Ground state of 24 particles with the inverse-cube repulsion 1/r³ in a 3D quartic trap

24 identical classical particles move in 3 dimensions, each with the energy U = ρ⁴/4 at distance ρ from the centre. Each of the 276 pairs adds v = 1/r³, with r the straight-line distance. Enclose the lowest energy E₀ over all configurations.

Bounds are rounded outwards (lower ones down, upper ones up). Gaps come from the printed bounds.

The tangent in r² at r = 2.05 gives v ≥ 0.29018 − 0.041431r² (rounded outwards). As Σ_pairs r² ≤ 24 Σρ², each particle is left with U − 0.994344ρ² ≥ −0.98872, and E₀ ≥ 56.3.

The best of 600 numerical descents (point group D3), with its particles grouped by ρ, and with distances and energies from the unrounded positions:
particles | ρ | nearest r | ΣU | Σv within
1 | 0 | 1.59 | 0 | 0
23 | 1.59 to 1.64 | 1.15 to 1.19 | 38.612 | 45.962
Pairs between rows add 5.521. The total, verified and rounded up, gives E₀ ≤ 90.10.

Let K(x, x′) = Σ_m K_m(ρ, ρ′) P_m(cos γ), with Legendre polynomials of the angle γ at the centre. If each K_m is a positive semidefinite form in a few functions of ρ, then Σ_ij K, with i = j included, is a sum of squares. Subtracting it and sharing the one-body terms among the pairs gives E₀ ≥ 276 min [v − 2K(x, x′) + W(x) + W(x′)] with W = [U − K(x, x)]/23. With functions adapted to the trial configuration above, a semidefinite program picks K at sampled positions, and the minimum is then bounded rigorously on small cells, and far out by the growth of U. Its dual, the relaxed optimum, is a pair distribution that no configuration need have. The table gives its (uncertified) particle count and mean ρ in zones cut midway between the rows above. Gaps are relative to 24a|v′(a)| = 46.1, with a = 1.16 the median nearest distance.
functions for m = 0, 1, … | relaxed optimum | lower bound | gap | seconds
3 1 1 1 | 0.9 at 0.64, 23.1 at 1.45 | 73.3 | 36% | 6.2
4 2 2 1 1 1 | 0.01 at 0.39, 23.99 at 1.5 | 84.72 | 12% | 6.6
5 3 3 2 2 1 1 | 1.03 at 0.09, 22.97 at 1.6 | 88.93 | 2.5% | 8.3
6 4 3 3 2 2 2 1 1 1 | 1.06 at 0.08, 22.94 at 1.61 | 89.41 | 1.5% | 8.7
6 5 4 4 3 3 2 2 2 1 1 1 1 | 1.11 at 0.13, 22.89 at 1.61 | 89.49 | 1.3% | 8.7

A harmonic costs nothing on a thin shell where its own sum vanishes. On the trial's largest row, the unrounded angles give Σ_ij P_m(cos γ) = 0, 0.06, 0.09, 0.26, 0.09, 0.45, 4.99, 70.2, 79.09, 14.42, 2.96, 2.09 for m = 1 to 12. Of the best kernel's gap of 0.61 (with shares from unrounded values), 32% is the trial's Σ_ij K, led by m = 4 (8%), m = 7 (8%), m = 6 (4%) and m = 3 (4%). Passing from sampled positions to whole cells loses 8%, and the rest is pairs above the minimum.

The number n of particles with ρ < 0.8125 is 1 in the trial and 1.11 in the best kernel's relaxed optimum. Once n is fixed, pairs with two, one or no particles there can have separate minima. For n = 1 a new kernel gives 23 × 0.3221 + 253 × 0.32453 ≥ 89.51. One more kernel is made for n = 0 and one for n = 2 to 24 together (24 s in all), and each n takes the best bound from any kernel, the earlier ones included:
n | E, at least
0 | 90.45
1 | 89.51
2 | 89.71
3 | 90.17
4 to 24 | 90.70
Bounds above 90.10 rule out all but n = 1 and 2 for a ground state. In all, 89.51 ≤ E₀ ≤ 90.10, a gap of 1.3% against the tangent's 73%.